What an optimal T2′ certificate looks like

Example 1: CH₂=N···H···BeH with H1 1.03 Å from N and 2.57 Å from Be (doublet), in 6-31G

The reacting complex CH₂=N···H···BeH, with H1 1.03 Å from N and 2.57 Å from Be, in a straight line. Its nuclei are fixed at these points, in Å:
H1 −0.408 0.385 0
N −0.613 −0.625 0
C 0.382 −1.378 0
H4 1.434 −1.07 0
H5 0.205 −2.447 0
Be 0.102 2.903 0
H7 0.357 4.157 0
We keep 15 electrons in 32 localized ROHF/6-31G orbitals of the doublet, and freeze 6 core electrons. Filled in Hartree–Fock: 1 = σ(H1–N), 2 = sp(N), 3 = σ(N–C), 4 = πz(N–C), 5 = σ(C–H4), 6 = σ(C–H5), 7 = σ(Be–H7). Half filled: 8 = sp(Be). Empty: 9 = σ*(H1–N), 10 = σ*(N–C), 11 = πz*(N–C), 12 = σ*(C–H4), 13 = σ*(C–H5), 14 = p(Be), 15 = pz(Be), 16 = σ*(Be–H7). Outer (empty, and beyond the valence shells): 17 = s on H1; 18–21 = s, px, py, pz on N; 22–25 = s, px, py, pz on C; 26 = s on H4; 27 = s on H5; 28–31 = s, px, py, pz on Be; 32 = s on H7.

H is the Hamiltonian in these orbitals, defined by its integrals rounded to doubles, and E₀ is its lowest doublet energy, in this finite basis and not the continuum. Energies are in millihartree, measured from the Hartree–Fock energy, rounded to −109.11951 hartree. Hartree–Fock means the solution that our iterations reach, which need not be the lowest. Bounds are proved, rounding errors included, and other numbers are only computed. The bounds are rounded outwards, and the windows between them come from the printed numbers. A solve can stop short of its optimum, usually by under 0.1 millihartree, so two solves of the same program can differ slightly.

A lower bound L comes from a semidefinite program that writes H − L as a sum of squares, plus terms that vanish at this electron number and spin. The P, Q and G conditions supply the squares O†O in which O is a sum of terms a_p a_q (P), of terms a†_p a†_q (Q), or of terms a†_p a_q and a constant (G). The T2′ condition supplies (C + u)†(C + u) + (C + v)(C + v)†, whose three-body parts cancel. Here C is a sum of cubic terms a†_p a_q a_r, and u and v are sums of single annihilators. We take the state with S_z = S, and use the terms of T2′ that change S_z by ½. The dual program minimizes the energy over one- and two-electron density matrices that give the vanishing terms a zero mean and no allowed square a negative one. No real state need have these relaxed density matrices. A square's mean is a quadratic form in its coefficients, so each condition says that this form's matrix has no negative eigenvalue. To write it, we normal-order the terms with respect to Hartree–Fock, and count distinct products of spin-orbital operators as orthonormal.

An upper bound comes from a trial state, for which we try two or more choices of orbitals and starting point, suggested by a rough solve with T2′, and keep the most promising. Apart from the bound, we compute the state's second-order perturbation correction, from a random sample of its terms if there are too many to sum. After the rough solve, each solve starts near the trial state's density matrices or from an earlier solution, so a relaxed value that hardly affects the lower bound can stay too close to the trial state's.

A selected-CI trial state of about 1 million determinants in localized orbitals gives E₀ ≤ −250.7, and second-order perturbation theory would lower its energy by 1.7. P, Q and G give E₀ ≥ −318.7, so the window between the bounds is 68.0 wide. Adding T2′ gives E₀ ≥ −254.4, a window of 3.7.

Where the energy is. The pair energy of two occupied orbitals is the mean of the terms of H that move an electron from each into the empty orbitals.
pair (a selection) | in the trial state | relaxed, with P, Q and G | relaxed, with T2′ too
1,1: σ(H1–N), σ(H1–N) | −18.5 | −24.1 | −18.7
1,4: σ(H1–N), πz(N–C) | −10.8 | −13.8 | −11.1
2,2: sp(N), sp(N) | −12.2 | −17.7 | −12.5
2,4: sp(N), πz(N–C) | −14.5 | −18.3 | −14.9
3,3: σ(N–C), σ(N–C) | −10.9 | −16.5 | −11.1
3,4: σ(N–C), πz(N–C) | −22.2 | −26.7 | −22.5
4,4: πz(N–C), πz(N–C) | −29.1 | −32.1 | −29.3
5,5: σ(C–H4), σ(C–H4) | −18.7 | −24.7 | −19.0
6,6: σ(C–H5), σ(C–H5) | −18.5 | −24.3 | −18.8
7,7: σ(Be–H7), σ(Be–H7) | −15.6 | −17.1 | −15.8

Where the slack is. The certificate isn't unique, since a conserved quantity such as N̂ times an annihilator can be moved between C and u and v. We move all of those out of C, which makes its coefficients traceless. A block's weight is the sum of its squared coefficients, its rank counts its orthogonal squares that weigh over 1 millihartree, and its slack is the mean of its squares in the trial state. The slacks add up to the window, apart from rounding. With T2′, the ranks can depend on how many squares our solver starts with, and need not be what the optimum requires. With P, Q and G alone:
block | rank | weight | slack
same-spin P | 462 | 24000 | 5.14
opposite-spin P | 527 | 32000 | 9.24
same-spin Q | 2 | 110 | 0.36
opposite-spin Q | 17 | 1900 | 5.12
spin-conserving G | 273 | 35000 | 39.58
spin-flip G | 192 | 10000 | 8.42
With T2′:
block | rank | weight | slack
same-spin P | 209 | 5800 | 0.01
opposite-spin P | 213 | 12000 | 0.07
same-spin Q | 0 | under 1 | 0.00
opposite-spin Q | 2 | 160 | 0.04
spin-conserving G | 31 | 1800 | 0.38
spin-flip G | 29 | 300 | 0.00
T2′ | 75 | 40000 | 3.09

Dressed annihilators. The Hartree–Fock state is annihilated by a_s if s is empty and by a†_s if s is filled. So call a_s the leading term of s, in u if s is empty and in v if it is filled. Let Z be the Gram matrix of the T2′ squares' coefficients, and let W be its block on the leading terms. Column s of Z W⁻¹ defines a square τ_s with the coefficient 1 on the leading term of s and 0 on the other leading terms. Here W is nearly singular, so in forming the τ_s we don't count the leading terms of 14↑, 15↑ and 8↓. With no repulsion, W could be f − μ on the empty orbitals and μ − f on the filled ones, for the Fock matrix f and a Fermi level μ. The table compares them, for the valence orbitals and one outer orbital of each type. It then gives, in thousandths, the trial state's mean of the leading term's square alone (n_s or 1 − n_s, for one spin), its mean of τ_s, and the mean of τ_s at the relaxed density matrices of P, Q and G, where a negative value is a violation. We start the solver with each W_ss near |f_ss − μ|. We stop it once the bound has settled, so a W_ss that hardly affects the bound can still be well off its optimal value.
orbital (a selection) | f_ss | W_ss | leading term alone | τ_s | τ_s, relaxed
1↑ σ(H1–N) | −800 | 497 | 14.3 | 0.27 | −6.8
1↓ σ(H1–N) | −790 | 446 | 15.0 | 0.33 | −6.2
2↑ sp(N) | −512 | 194 | 13.4 | 0.64 | −1.4
2↓ sp(N) | −509 | 154 | 13.8 | 0.96 | 8.2
3↑ σ(N–C) | −1047 | 697 | 11.5 | 0.22 | −7.5
3↓ σ(N–C) | −1045 | 652 | 11.6 | 0.24 | −7.5
4↑ πz(N–C) | −446 | 211 | 45.6 | 0.56 | −11.3
4↓ πz(N–C) | −446 | 168 | 45.7 | 0.66 | −12.2
5↑ σ(C–H4) | −706 | 426 | 14.2 | 0.28 | −7.1
5↓ σ(C–H4) | −706 | 382 | 14.2 | 0.31 | −5.7
6↑ σ(C–H5) | −696 | 420 | 14.0 | 0.27 | −7.2
6↓ σ(C–H5) | −695 | 377 | 14.1 | 0.31 | −6.6
7↑ σ(Be–H7) | −495 | 303 | 13.3 | 0.09 | −3.8
7↓ σ(Be–H7) | −477 | 229 | 26.7 | 0.16 | −8.5
8↑ sp(Be) | −323 | 143 | 14.0 | 0.24 | 0.8
8↓ sp(Be) | 90 | 12 | 6.7 | – | –
9↑ σ*(H1–N) | 649 | 449 | 13.0 | 0.21 | −6.5
9↓ σ*(H1–N) | 669 | 494 | 12.1 | 0.16 | −4.5
10↑ σ*(N–C) | 894 | 660 | 11.2 | 0.18 | −6.4
10↓ σ*(N–C) | 895 | 703 | 11.2 | 0.16 | −6.2
11↑ πz*(N–C) | 239 | 68 | 42.0 | 0.73 | −13.1
11↓ πz*(N–C) | 239 | 108 | 42.0 | 0.53 | −10.0
12↑ σ*(C–H4) | 632 | 454 | 12.5 | 0.20 | −5.9
12↓ σ*(C–H4) | 632 | 497 | 12.3 | 0.18 | −5.5
13↑ σ*(C–H5) | 645 | 465 | 11.2 | 0.16 | −4.4
13↓ σ*(C–H5) | 646 | 509 | 11.2 | 0.15 | −4.4
14↑ p(Be) | 81 | 6 | 6.1 | – | –
14↓ p(Be) | 127 | 54 | 6.0 | 0.10 | 0.7
15↑ pz(Be) | 81 | 6 | 6.1 | – | –
15↓ pz(Be) | 127 | 57 | 6.0 | 0.06 | 0.6
16↑ σ*(Be–H7) | 597 | 456 | 10.0 | 0.07 | 0.0
16↓ σ*(Be–H7) | 627 | 475 | 6.9 | 0.04 | 0.2
17↑ outer s(H1) | 1087 | 891 | 1.1 | 0.05 | −0.1
18↑ outer s(N) | 1522 | 1297 | 2.6 | 0.05 | −0.6
19↑ outer px(N) | 1017 | 818 | 5.3 | 0.08 | −0.8
22↑ outer s(C) | 978 | 816 | 1.3 | 0.05 | −0.6
23↑ outer px(C) | 808 | 662 | 1.8 | 0.07 | −0.4
28↑ outer s(Be) | 439 | 346 | 1.2 | 0.04 | 0.1
29↑ outer px(Be) | 428 | 303 | 0.1 | 0.02 | 0.1

Off the diagonal, for spin up:
orbitals (a selection) | f_st | W_st
1,3 (occupied) | −185 | 163
1,2 (occupied) | −135 | 118
2,3 (occupied) | −132 | 116
5,6 (occupied) | −109 | 98
13,27 (empty) | 403 | 340
16,32 (empty) | 403 | 308
12,26 (empty) | 389 | 330
9,17 (empty) | −377 | −316

Double excitations. If the state has the amplitude t on the excitation i↑ j↓ → a↑ b↓, then to first order τ_a needs the term −t a†_b↓ a_j↓ a_i↑ and τ_i the term t a†_j↓ a_b↓ a_a↑, in order to vanish on it. First-order perturbation theory with the diagonal of f gives t = −(ai|bj)/Δ, where Δ = f_aa + f_bb − f_ii − f_jj. The trial state's counterpart is ⟨a†_a↑ a†_b↓ a_j↓ a_i↑⟩.
i,j → a,b (a selection) | (ai|bj) | Δ | first-order t | trial state | coefficient in τ_a | in τ_i
1,1 → 9,9: σ(H1–N), σ(H1–N) → σ*(H1–N), σ*(H1–N) | 174 | 2908 | −0.060 | −0.080 | 0.075 | −0.073
1,4 → 9,11: σ(H1–N), πz(N–C) → σ*(H1–N), πz*(N–C) | −53 | 2134 | 0.025 | 0.023 | −0.022 | 0.020
2,2 → 11,11: sp(N), sp(N) → πz*(N–C), πz*(N–C) | 40 | 1499 | −0.027 | −0.031 | 0.039 | −0.055
2,2 → 19,18: sp(N), sp(N) → outer px(N), outer s(N) | −60 | 3563 | 0.017 | 0.022 | −0.022 | 0.010
2,2 → 19,19: sp(N), sp(N) → outer px(N), outer px(N) | 86 | 3056 | −0.028 | −0.036 | 0.038 | −0.022
3,3 → 10,10: σ(N–C), σ(N–C) → σ*(N–C), σ*(N–C) | 161 | 3881 | −0.041 | −0.049 | 0.048 | −0.048
3,4 → 10,11: σ(N–C), πz(N–C) → σ*(N–C), πz*(N–C) | 122 | 2626 | −0.046 | −0.047 | 0.051 | −0.050
4,4 → 11,11: πz(N–C), πz(N–C) → πz*(N–C), πz*(N–C) | 158 | 1370 | −0.115 | −0.165 | 0.194 | −0.168
5,5 → 12,12: σ(C–H4), σ(C–H4) → σ*(C–H4), σ*(C–H4) | 158 | 2676 | −0.059 | −0.081 | 0.071 | −0.073
5,5 → 26,26: σ(C–H4), σ(C–H4) → outer s(H4), outer s(H4) | 75 | 3096 | −0.024 | −0.027 | 0.026 | −0.021
6,6 → 13,13: σ(C–H5), σ(C–H5) → σ*(C–H5), σ*(C–H5) | 158 | 2682 | −0.059 | −0.081 | 0.072 | −0.070
6,6 → 27,27: σ(C–H5), σ(C–H5) → outer s(H5), outer s(H5) | 73 | 3119 | −0.023 | −0.026 | 0.025 | −0.020
7,7 → 15,15: σ(Be–H7), σ(Be–H7) → pz(Be), pz(Be) | 33 | 1180 | −0.028 | −0.037 | – | −0.033
7,7 → 16,8: σ(Be–H7), σ(Be–H7) → σ*(Be–H7), sp(Be) | 36 | 1659 | −0.022 | −0.039 | 0.026 | −0.041
7,7 → 16,16: σ(Be–H7), σ(Be–H7) → σ*(Be–H7), σ*(Be–H7) | 117 | 2196 | −0.053 | −0.073 | 0.070 | −0.059
8,7 → 15,15: sp(Be), σ(Be–H7) → pz(Be), pz(Be) | 24 | 1008 | −0.024 | −0.065 | – | −0.030
8,7 → 16,8: sp(Be), σ(Be–H7) → σ*(Be–H7), sp(Be) | −14 | 1487 | 0.009 | 0.033 | −0.022 | 0.012
8,7 → 16,16: sp(Be), σ(Be–H7) → σ*(Be–H7), σ*(Be–H7) | −31 | 2024 | 0.015 | 0.026 | −0.029 | 0.015

Other terms. These are the largest coefficients of a†_p↓ a_q↓ a_r↑ in some of the τ_s for spin up. Before each we give the integral (sr|pq), to which its product with a†_s contributes.

τ_2, led by sp(N):
p,q,r | (sr|pq) | coefficient
2,2,2: sp(N), sp(N), sp(N) | 752 | −0.28
19,19,2: outer px(N), outer px(N), sp(N) | 535 | −0.24
20,20,2: outer py(N), outer py(N), sp(N) | 494 | −0.18
19,18,2: outer px(N), outer s(N), sp(N) | −103 | 0.15
18,19,2: outer s(N), outer px(N), sp(N) | −103 | 0.15
18,18,2: outer s(N), outer s(N), sp(N) | 501 | −0.14
26,26,5: outer s(H4), outer s(H4), σ(C–H4) | 14 | −0.12
21,21,2: outer pz(N), outer pz(N), sp(N) | 502 | −0.11

τ_7, led by σ(Be–H7):
p,q,r | (sr|pq) | coefficient
7,7,7: σ(Be–H7), σ(Be–H7), σ(Be–H7) | 557 | −0.27
16,16,7: σ*(Be–H7), σ*(Be–H7), σ(Be–H7) | 511 | −0.24
32,32,7: outer s(H7), outer s(H7), σ(Be–H7) | 464 | −0.21
14,14,7: p(Be), p(Be), σ(Be–H7) | 331 | −0.15
15,15,7: pz(Be), pz(Be), σ(Be–H7) | 331 | −0.14
8,16,7: sp(Be), σ*(Be–H7), σ(Be–H7) | 55 | −0.14
28,28,7: outer s(Be), outer s(Be), σ(Be–H7) | 291 | −0.14
7,8,7: σ(Be–H7), sp(Be), σ(Be–H7) | −55 | 0.13

τ_8, led by sp(Be):
p,q,r | (sr|pq) | coefficient
8,8,8: sp(Be), sp(Be), sp(Be) | 413 | −0.45
14,14,8: p(Be), p(Be), sp(Be) | 334 | −0.37
15,15,8: pz(Be), pz(Be), sp(Be) | 334 | −0.37
31,31,8: outer pz(Be), outer pz(Be), sp(Be) | 300 | −0.30
30,30,8: outer py(Be), outer py(Be), sp(Be) | 286 | −0.28
29,29,8: outer px(Be), outer px(Be), sp(Be) | 299 | −0.28
16,16,8: σ*(Be–H7), σ*(Be–H7), sp(Be) | 299 | −0.27
7,7,8: σ(Be–H7), σ(Be–H7), sp(Be) | 278 | −0.26

How the squares rebuild H. The term a†_s↑ a†_p↓ a_q↓ a_r↑ has the coefficient (sr|pq) in H. The T2′ squares supply it through products of a cubic term with a single operator from u or v, which can carry any of the four indices, and through products of two cubic terms. Up to rounding, the parts in each row add up to the integral.
integral (a selection) | value | single s | single r | single p | single q | two cubic terms | P | Q and G
(1,9|1,9) | 174 | 34 | 37 | 30 | 40 | 3 | 12 | 18
(3,4|3,4) | 66 | 20 | 5 | 20 | 5 | 6 | 0 | 9
(3,4|10,11) | 48 | 14 | 9 | 11 | 7 | 7 | 0 | 0
(3,10|3,10) | 161 | 31 | 35 | 29 | 37 | 3 | 1 | 26
(4,11|21,11) | −78 | −17 | 0 | −24 | 1 | −23 | 0 | −16
(7,16|32,16) | −79 | −16 | −24 | −3 | −21 | 6 | −22 | 1
(9,17|9,17) | 84 | −2 | 5 | −3 | −1 | −6 | 90 | 1
(16,32|16,32) | 92 | 11 | 42 | 9 | 38 | −7 | 1 | −1

Example 2: the aminomethyl radical with the three bonds at N each 40° out of plane, in 6-31G

The definitions and methods carry over from above, with every symbol now referring to this example.

The aminomethyl radical (CH₄N, SMILES [CH2]N), with the three bonds at N each 40° out of plane. Its nuclei are fixed at these points, in Å:
C −0.525 0.417 0
N 0.49 −0.537 0
H3 −1.059 0.541 −0.923
H4 −1.059 0.541 0.923
H5 0.921 0.089 −0.666
H6 0.921 0.089 0.666
We keep 13 electrons in 24 localized ROHF/6-31G orbitals of the doublet, and freeze 4 core electrons. Filled in Hartree–Fock: 1 = σ(C–N), 2 = σ(C–H3), 3 = σ(C–H4), 4 = sp(N), 5 = σ(N–H5), 6 = σ(N–H6). Half filled: 7 = p(C). Empty: 8 = σ*(C–N), 9 = σ*(C–H3), 10 = σ*(C–H4), 11 = σ*(N–H5), 12 = σ*(N–H6). Outer (empty, and beyond the valence shells): 13–16 = s, px, py, pz on C; 17–20 = s, px, py, pz on N; 21 = s on H3; 22 = s on H4; 23 = s on H5; 24 = s on H6.

Energies are in millihartree, measured from the Hartree–Fock energy, rounded to −94.45268 hartree.

A selected-CI trial state of about 1 million determinants in localized orbitals gives E₀ ≤ −219.5, and second-order perturbation theory would lower its energy by 1.7. P, Q and G give E₀ ≥ −281.9, so the window between the bounds is 62.4 wide. Adding T2′ gives E₀ ≥ −222.7, a window of 3.2.

Where the energy is.
pair (a selection) | in the trial state | relaxed, with P, Q and G | relaxed, with T2′ too
1,1: σ(C–N), σ(C–N) | −14.9 | −20.0 | −15.1
1,2: σ(C–N), σ(C–H3) | −5.3 | −7.1 | −5.5
1,4: σ(C–N), sp(N) | −7.8 | −9.4 | −8.0
1,5: σ(C–N), σ(N–H5) | −9.6 | −12.0 | −9.8
1,7: σ(C–N), p(C) | −4.5 | −6.1 | −4.7
2,2: σ(C–H3), σ(C–H3) | −17.5 | −22.2 | −17.7
2,3: σ(C–H3), σ(C–H4) | −5.9 | −7.2 | −6.1
2,7: σ(C–H3), p(C) | −5.1 | −6.7 | −5.3
4,4: sp(N), sp(N) | −9.9 | −14.9 | −10.1
4,5: sp(N), σ(N–H5) | −8.5 | −10.7 | −8.7
5,5: σ(N–H5), σ(N–H5) | −20.0 | −24.5 | −20.2
5,6: σ(N–H5), σ(N–H6) | −9.7 | −11.4 | −9.9

Where the slack is. With P, Q and G alone:
block | rank | weight | slack
same-spin P | 244 | 17000 | 4.91
opposite-spin P | 288 | 22000 | 8.14
same-spin Q | 2 | 140 | 0.34
opposite-spin Q | 16 | 1600 | 4.17
spin-conserving G | 204 | 31000 | 37.09
spin-flip G | 146 | 9000 | 7.64
With T2′:
block | rank | weight | slack
same-spin P | 108 | 3000 | 0.01
opposite-spin P | 125 | 7800 | 0.06
same-spin Q | 0 | under 1 | 0.00
opposite-spin Q | 2 | 150 | 0.03
spin-conserving G | 19 | 1800 | 0.41
spin-flip G | 14 | 150 | 0.00
T2′ | 53 | 34000 | 2.60

Dressed annihilators.
orbital (a selection) | f_ss | W_ss | leading term alone | τ_s | τ_s, relaxed
1↑ σ(C–N) | −888 | 628 | 15.9 | 0.25 | −8.9
1↓ σ(C–N) | −867 | 486 | 16.6 | 0.31 | −8.4
2↑ σ(C–H3) | −726 | 505 | 12.7 | 0.19 | −5.4
2↓ σ(C–H3) | −685 | 351 | 15.2 | 0.28 | −5.9
3↑ σ(C–H4) | −726 | 505 | 12.7 | 0.19 | −5.4
3↓ σ(C–H4) | −685 | 351 | 15.2 | 0.28 | −5.9
4↑ sp(N) | −633 | 366 | 10.4 | 0.27 | −6.4
4↓ sp(N) | −582 | 235 | 21.6 | 0.67 | −9.2
5↑ σ(N–H5) | −774 | 531 | 15.9 | 0.22 | −6.7
5↓ σ(N–H5) | −760 | 417 | 17.1 | 0.30 | −6.0
6↑ σ(N–H6) | −774 | 531 | 15.9 | 0.22 | −6.7
6↓ σ(N–H6) | −760 | 417 | 17.1 | 0.31 | −6.0
7↑ p(C) | −363 | 141 | 14.1 | 0.39 | 4.8
7↓ p(C) | 174 | 62 | 17.3 | 0.63 | −11.2
8↑ σ*(C–N) | 616 | 330 | 16.5 | 0.27 | −10.8
8↓ σ*(C–N) | 646 | 478 | 14.5 | 0.18 | −7.8
9↑ σ*(C–H3) | 646 | 397 | 11.6 | 0.16 | −4.7
9↓ σ*(C–H3) | 674 | 542 | 10.6 | 0.11 | −3.3
10↑ σ*(C–H4) | 646 | 397 | 11.6 | 0.16 | −4.7
10↓ σ*(C–H4) | 674 | 542 | 10.6 | 0.11 | −3.3
11↑ σ*(N–H5) | 554 | 288 | 14.3 | 0.24 | −3.3
11↓ σ*(N–H5) | 561 | 413 | 13.8 | 0.15 | −3.7
12↑ σ*(N–H6) | 554 | 288 | 14.3 | 0.24 | −3.3
12↓ σ*(N–H6) | 561 | 413 | 13.8 | 0.15 | −3.7
13↑ outer s(C) | 1070 | 855 | 1.7 | 0.05 | −0.7
14↑ outer px(C) | 769 | 562 | 3.3 | 0.08 | −0.7
17↑ outer s(N) | 1758 | 1458 | 2.8 | 0.04 | −0.3
18↑ outer px(N) | 1024 | 774 | 2.3 | 0.07 | −0.6
21↑ outer s(H3) | 864 | 657 | 1.3 | 0.04 | 0.1

Off the diagonal, for spin up:
orbitals (a selection) | f_st | W_st
1,5 (occupied) | −195 | 169
5,6 (occupied) | −171 | 150
1,4 (occupied) | −144 | 119
2,3 (occupied) | −119 | 108
10,22 (empty) | 408 | 342
11,23 (empty) | 393 | 324
17,19 (empty) | 310 | 318
17,23 (empty) | 229 | 207

Double excitations.
i,j → a,b (a selection) | (ai|bj) | Δ | first-order t | trial state | coefficient in τ_a | in τ_i
1,1 → 8,8: σ(C–N), σ(C–N) → σ*(C–N), σ*(C–N) | 168 | 3017 | −0.056 | −0.069 | 0.072 | −0.067
1,4 → 8,7: σ(C–N), sp(N) → σ*(C–N), p(C) | −59 | 2260 | 0.026 | 0.039 | −0.035 | 0.034
1,6 → 8,12: σ(C–N), σ(N–H6) → σ*(C–N), σ*(N–H6) | −63 | 2825 | 0.022 | 0.022 | −0.024 | 0.022
2,2 → 21,21: σ(C–H3), σ(C–H3) → outer s(H3), outer s(H3) | 73 | 3143 | −0.023 | −0.026 | 0.024 | −0.021
3,3 → 10,10: σ(C–H4), σ(C–H4) → σ*(C–H4), σ*(C–H4) | 155 | 2731 | −0.057 | −0.078 | 0.072 | −0.067
4,4 → 8,8: sp(N), sp(N) → σ*(C–N), σ*(C–N) | 39 | 2477 | −0.016 | −0.019 | 0.022 | −0.025
4,4 → 17,19: sp(N), sp(N) → outer s(N), outer py(N) | −62 | 4123 | 0.015 | 0.021 | −0.023 | 0.013
4,4 → 19,17: sp(N), sp(N) → outer py(N), outer s(N) | −62 | 4117 | 0.015 | 0.022 | −0.021 | 0.016
4,4 → 19,19: sp(N), sp(N) → outer py(N), outer py(N) | 75 | 3500 | −0.021 | −0.030 | 0.032 | −0.024
4,6 → 19,12: sp(N), σ(N–H6) → outer py(N), σ*(N–H6) | 47 | 3089 | −0.015 | −0.017 | 0.016 | −0.013
5,4 → 11,7: σ(N–H5), sp(N) → σ*(N–H5), p(C) | 34 | 2084 | −0.016 | −0.022 | 0.018 | −0.020
6,1 → 12,8: σ(N–H6), σ(C–N) → σ*(N–H6), σ*(C–N) | −63 | 2841 | 0.022 | 0.023 | −0.022 | 0.021
6,5 → 12,11: σ(N–H6), σ(N–H5) → σ*(N–H6), σ*(N–H5) | 64 | 2649 | −0.024 | −0.025 | 0.024 | −0.023
6,6 → 12,12: σ(N–H6), σ(N–H6) → σ*(N–H6), σ*(N–H6) | 175 | 2649 | −0.066 | −0.086 | 0.085 | −0.080
6,6 → 24,24: σ(N–H6), σ(N–H6) → outer s(H6), outer s(H6) | 69 | 3412 | −0.020 | −0.020 | 0.017 | −0.017
7,1 → 8,7: p(C), σ(C–N) → σ*(C–N), p(C) | 18 | 2020 | −0.009 | −0.021 | 0.023 | −0.021
7,1 → 15,8: p(C), σ(C–N) → outer py(C), σ*(C–N) | −44 | 2585 | 0.017 | 0.018 | −0.019 | 0.013
7,2 → 15,9: p(C), σ(C–H3) → outer py(C), σ*(C–H3) | −50 | 2431 | 0.021 | 0.023 | −0.025 | 0.019
7,3 → 10,7: p(C), σ(C–H4) → σ*(C–H4), p(C) | 22 | 1868 | −0.012 | −0.030 | 0.028 | −0.031
7,4 → 15,7: p(C), sp(N) → outer py(C), p(C) | 23 | 1828 | −0.013 | −0.019 | 0.018 | −0.011

Other terms.

τ_1, led by σ(C–N):
p,q,r | (sr|pq) | coefficient
4,4,8: sp(N), sp(N), σ*(C–N) | −134 | 0.09
9,9,8: σ*(C–H3), σ*(C–H3), σ*(C–N) | 96 | −0.08
10,10,8: σ*(C–H4), σ*(C–H4), σ*(C–N) | 96 | −0.08
2,2,8: σ(C–H3), σ(C–H3), σ*(C–N) | 94 | −0.08
3,3,8: σ(C–H4), σ(C–H4), σ*(C–N) | 94 | −0.08
18,18,8: outer px(N), outer px(N), σ*(C–N) | −98 | 0.08
11,11,8: σ*(N–H5), σ*(N–H5), σ*(C–N) | −102 | 0.07
12,12,8: σ*(N–H6), σ*(N–H6), σ*(C–N) | −102 | 0.07

τ_2, led by σ(C–H3):
p,q,r | (sr|pq) | coefficient
21,9,21: outer s(H3), σ*(C–H3), outer s(H3) | −72 | 0.18
21,21,9: outer s(H3), outer s(H3), σ*(C–H3) | −107 | 0.16
21,21,2: outer s(H3), outer s(H3), σ(C–H3) | 492 | −0.15
9,9,2: σ*(C–H3), σ*(C–H3), σ(C–H3) | 644 | −0.12
9,9,9: σ*(C–H3), σ*(C–H3), σ*(C–H3) | −7 | 0.09
21,9,9: outer s(H3), σ*(C–H3), σ*(C–H3) | −30 | 0.09
2,2,2: σ(C–H3), σ(C–H3), σ(C–H3) | 697 | −0.08
9,2,9: σ*(C–H3), σ(C–H3), σ*(C–H3) | 155 | −0.07

τ_4, led by sp(N):
p,q,r | (sr|pq) | coefficient
4,7,4: sp(N), p(C), sp(N) | 111 | −0.14
19,19,4: outer py(N), outer py(N), sp(N) | 519 | −0.10
17,19,4: outer s(N), outer py(N), sp(N) | −110 | 0.08
19,7,19: outer py(N), p(C), outer py(N) | 28 | −0.07
4,4,4: sp(N), sp(N), sp(N) | 715 | −0.07
17,7,17: outer s(N), p(C), outer s(N) | 15 | −0.07
18,18,4: outer px(N), outer px(N), sp(N) | 485 | −0.07
19,17,4: outer py(N), outer s(N), sp(N) | −110 | 0.06

How the squares rebuild H.
integral (a selection) | value | single s | single r | single p | single q | two cubic terms | P | Q and G
(1,8|1,8) | 168 | 39 | 27 | 30 | 36 | 9 | 2 | 26
(1,8|4,7) | −59 | −17 | −11 | −6 | −3 | −9 | 0 | −12
(1,8|7,15) | −44 | −10 | −9 | 0 | −15 | −4 | 0 | −6
(3,10|7,15) | −50 | −11 | −9 | 0 | −17 | −5 | 0 | −7
(3,22|10,22) | −72 | −18 | −16 | 0 | −22 | 1 | −16 | −1
(4,7|4,7) | 52 | 16 | 1 | 13 | 5 | 10 | 0 | 5
(6,12|6,12) | 175 | 40 | 29 | 30 | 40 | 4 | 9 | 22
(6,24|12,24) | −71 | −17 | −17 | 0 | −25 | 2 | −14 | 0
(10,22|10,22) | 82 | −5 | −17 | −3 | −7 | −5 | 118 | 0
(12,24|12,24) | 92 | −1 | −1 | 0 | 2 | −7 | 98 | 1

Example 3: triplet acrylonitrile, in 6-31G

The definitions and methods carry over from above, with every symbol now referring to this example.

Triplet acrylonitrile (C₃H₃N, SMILES C=CC#N, with its heavy atoms numbered from the left). Its nuclei are fixed at these points, in Å:
C1 −0.334 1.638 0
C2 0.552 0.52 0
C3 0.099 −0.774 0
N −0.299 −1.863 0
H5 −0.722 2.041 0.921
H6 −0.722 2.041 −0.921
H7 1.631 0.655 0
We keep 20 electrons in 38 delocalized ROHF/6-31G orbitals of the triplet, and freeze 8 core electrons. They are named by their main parts. Filled in Hartree–Fock: 1 = σ(C3–N), 2 = σ(C1–C2) + σ(C1–H5) + σ(C1–H6) + σ(C2–C3) + σ(C2–H7), 3 = σ(C1–C2) + σ(C1–H5) + σ(C1–H6) − σ(C2–C3) − σ(C2–H7), 4 = σ(C2–C3) − σ(C2–H7), 5 = σ(C1–C2) − σ(C1–H5) − σ(C1–H6) − σ(C2–H7) − π(C3–N), 6 = σ(C1–H5) − σ(C1–H6), 7 = sp(N), 8 = πz(C3–N), 9 = π(C3–N). Half filled: 10 = pz(C2) − pz(N), 11 = p(C1). Empty: 12 = π*(C3–N), 13 = πz*(C3–N), 14 = σ*(C1–C2) + σ*(C1–H5) + σ*(C1–H6) − σ*(C2–C3) − σ*(C2–H7) + σ*(C3–N), 15 = σ*(C1–H5) + σ*(C1–H6) + σ*(C2–C3) + σ*(C2–H7) − σ*(C3–N), 16 = σ*(C2–C3) − σ*(C2–H7) − σ*(C3–N), 17 = σ*(C1–H5) − σ*(C1–H6), 18 = σ*(C1–C2) + σ*(C2–H7), 19 = σ*(C2–C3) + σ*(C3–N). Outer (empty, and beyond the valence shells): 20–23 = s, px, py, pz on C1; 24–27 = s, px, py, pz on C2; 28–31 = s, px, py, pz on C3; 32–35 = s, px, py, pz on N; 36 = s on H5; 37 = s on H6; 38 = s on H7.

H is the Hamiltonian in these orbitals, defined by its integrals rounded to doubles, and E₀ is its lowest triplet energy, in this finite basis and not the continuum. Energies are in millihartree, measured from the Hartree–Fock energy, rounded to −169.62316 hartree.

A selected-CI trial state of about 1 million determinants in localized orbitals gives E₀ ≤ −372.6, and second-order perturbation theory would lower its energy by 11.9. P, Q and G give E₀ ≥ −509.8, so the window between the bounds is 137.2 wide. Adding T2′ gives E₀ ≥ −389.5, a window of 16.9.

Where the energy is.
pair (a selection) | in the trial state | relaxed, with P, Q and G | relaxed, with T2′ too
1,9 | −12.4 | −17.1 | −13.1
7,7 | −10.5 | −15.6 | −11.2
7,8 | −11.8 | −14.7 | −12.7
7,9 | −14.2 | −18.0 | −15.5
8,8 | −15.3 | −18.3 | −15.7
8,9 | −24.8 | −28.7 | −25.7
9,9 | −19.8 | −22.7 | −20.5

Where the slack is. With P, Q and G alone:
block | rank | weight | slack
same-spin P | 585 | 28000 | 9.01
opposite-spin P | 696 | 36000 | 17.10
same-spin Q | 9 | 150 | 0.63
opposite-spin Q | 36 | 2300 | 9.01
spin-conserving G | 464 | 50000 | 84.76
spin-flip G | 319 | 14000 | 16.58
With T2′:
block | rank | weight | slack
same-spin P | 209 | 4600 | 0.01
opposite-spin P | 214 | 11000 | 0.22
same-spin Q | 0 | under 1 | 0.00
opposite-spin Q | 3 | 230 | 0.08
spin-conserving G | 32 | 3400 | 2.17
spin-flip G | 22 | 190 | 0.00
T2′ | 84 | 56000 | 14.40

Dressed annihilators.
orbital (a selection) | f_ss | W_ss | leading term alone | τ_s | τ_s, relaxed
1↑ | −1260 | 875 | 7.8 | 0.38 | −6.3
1↓ | −1246 | 743 | 8.3 | 0.44 | −8.6
2↑ | −1125 | 773 | 7.8 | 0.43 | −6.5
2↓ | −1038 | 599 | 12.2 | 0.67 | −13.6
3↑ | −931 | 616 | 10.4 | 0.60 | −8.3
3↓ | −859 | 452 | 14.9 | 0.88 | −14.6
4↑ | −725 | 440 | 13.6 | 0.87 | −12.1
4↓ | −686 | 293 | 16.3 | 1.20 | −15.3
5↑ | −652 | 385 | 15.0 | 0.92 | −11.4
5↓ | −621 | 239 | 17.0 | 1.18 | −13.0
6↑ | −644 | 379 | 13.0 | 0.62 | −6.6
6↓ | −600 | 242 | 17.3 | 1.13 | −11.1
7↑ | −563 | 244 | 12.9 | 1.08 | −6.9
7↓ | −553 | 100 | 13.4 | 1.67 | 3.0
8↑ | −528 | 270 | 29.8 | 1.02 | −10.7
8↓ | −479 | 130 | 49.2 | 1.82 | −12.2
9↑ | −472 | 229 | 35.3 | 1.26 | −12.2
9↓ | −464 | 103 | 36.3 | 1.80 | 8.0
10↑ | −391 | 135 | 26.9 | 1.59 | −6.8
10↓ | 81 | 42 | 29.4 | 2.65 | −9.0
11↑ | −406 | 144 | 12.9 | 1.00 | −5.6
11↓ | 141 | 75 | 7.8 | 1.16 | −1.9
12↑ | 265 | 114 | 35.6 | 2.15 | −13.9
12↓ | 274 | 235 | 33.8 | 1.30 | −16.9
13↑ | 312 | 168 | 42.8 | 1.79 | −24.2
13↓ | 374 | 304 | 26.6 | 0.84 | −12.1
14↑ | 492 | 335 | 14.4 | 0.71 | −8.7
14↓ | 555 | 504 | 11.0 | 0.41 | −4.7
15↑ | 562 | 392 | 12.4 | 0.59 | −6.3
15↓ | 600 | 537 | 10.8 | 0.43 | −4.0
16↑ | 665 | 467 | 11.8 | 0.69 | −7.7
16↓ | 692 | 601 | 10.9 | 0.53 | −5.9
17↑ | 695 | 511 | 10.9 | 0.52 | −4.3
17↓ | 732 | 645 | 9.2 | 0.35 | −2.0
18↑ | 769 | 555 | 10.3 | 0.53 | −6.2
18↓ | 799 | 698 | 9.5 | 0.44 | −4.5
19↑ | 1287 | 1034 | 7.1 | 0.31 | −4.2
19↓ | 1300 | 1158 | 6.6 | 0.27 | −3.0
20↑ | 1058 | 906 | 1.3 | 0.17 | −0.8
21↑ | 719 | 581 | 3.7 | 0.27 | −0.5
32↑ | 1728 | 1454 | 3.2 | 0.17 | −0.4
33↑ | 1018 | 792 | 2.5 | 0.23 | −0.9
36↑ | 843 | 693 | 1.1 | 0.12 | 0.1

Off the diagonal, for spin up:
orbitals (a selection) | f_st | W_st
6,10 (occupied) | −54 | 39
8,10 (occupied) | −49 | 34
4,11 (occupied) | 38 | −32
5,11 (occupied) | 18 | −14
30,32 (empty) | 347 | 329
17,37 (empty) | −287 | −238
16,38 (empty) | −247 | −204
28,30 (empty) | 216 | 204

Double excitations.
i,j → a,b (a selection) | (ai|bj) | Δ | first-order t | trial state | coefficient in τ_a | in τ_i
4,4 → 16,16 | 83 | 2768 | −0.030 | −0.036 | 0.040 | −0.032
5,5 → 18,18 | 84 | 2841 | −0.030 | −0.035 | 0.038 | −0.030
5,9 → 12,12 | −39 | 1655 | 0.024 | 0.028 | −0.025 | 0.027
6,6 → 17,17 | 106 | 2671 | −0.040 | −0.050 | 0.052 | −0.039
8,8 → 13,10 | 48 | 1400 | −0.034 | −0.041 | 0.031 | −0.059
8,8 → 13,13 | 129 | 1693 | −0.076 | −0.093 | 0.101 | −0.096
8,9 → 13,12 | 102 | 1578 | −0.065 | −0.059 | 0.068 | −0.069
9,8 → 12,10 | 51 | 1297 | −0.039 | −0.041 | 0.047 | −0.053
9,8 → 12,13 | 102 | 1590 | −0.064 | −0.060 | 0.079 | −0.071
9,9 → 12,12 | 135 | 1475 | −0.092 | −0.112 | 0.117 | −0.115
10,2 → 14,10 | −36 | 2002 | 0.018 | 0.030 | −0.033 | 0.031
10,8 → 13,10 | −47 | 1263 | 0.037 | 0.087 | −0.067 | 0.066
10,9 → 13,12 | −45 | 1441 | 0.031 | 0.029 | −0.037 | 0.037
11,3 → 14,11 | 33 | 1898 | −0.017 | −0.030 | 0.035 | −0.029

Other terms.

τ_5:
p,q,r | (sr|pq) | coefficient
38,38,16 | −42 | 0.06
38,16,38 | −19 | 0.06
38,38,14 | −51 | 0.06
38,38,4 | 79 | −0.06
36,36,17 | 46 | −0.06
29,29,12 | −45 | 0.06
37,37,17 | −46 | 0.06
22,22,18 | 53 | −0.05

τ_12:
p,q,r | (sr|pq) | coefficient
12,12,12 | 505 | 0.19
7,7,9 | −140 | −0.17
9,9,12 | 471 | 0.16
1,9,7 | −36 | −0.15
7,9,7 | −26 | −0.14
32,32,9 | −123 | −0.14
29,29,12 | 380 | 0.14
7,7,12 | 477 | 0.13

How the squares rebuild H.
integral (a selection) | value | single s | single r | single p | single q | two cubic terms | P | Q and G
(1,8|1,8) | 81 | 25 | 5 | 28 | 4 | 6 | 0 | 13
(2,3|2,3) | 112 | 19 | 8 | 20 | 10 | 30 | 0 | 24
(2,3|5,18) | 53 | 8 | 0 | 5 | 23 | 10 | 0 | 8
(2,3|14,15) | 86 | 20 | 11 | 5 | 9 | 40 | 0 | 2
(2,10|2,10) | 53 | 22 | 1 | 23 | 2 | 2 | 0 | 3
(3,5|14,15) | −77 | −21 | −10 | −5 | −10 | −29 | 0 | −2
(8,13|8,13) | 129 | 26 | 18 | 12 | 28 | 17 | 1 | 27
(9,12|9,12) | 135 | 29 | 14 | 13 | 29 | 21 | 1 | 28
(9,12|33,12) | −61 | −11 | −1 | −16 | 8 | −18 | 0 | −23
(10,13|10,13) | 60 | 8 | 14 | −1 | 16 | 15 | 1 | 6
(14,15|14,15) | 104 | 6 | 11 | 5 | 10 | 46 | 23 | 3
(24,27|24,27) | 82 | 4 | −3 | 3 | 2 | 9 | 66 | 1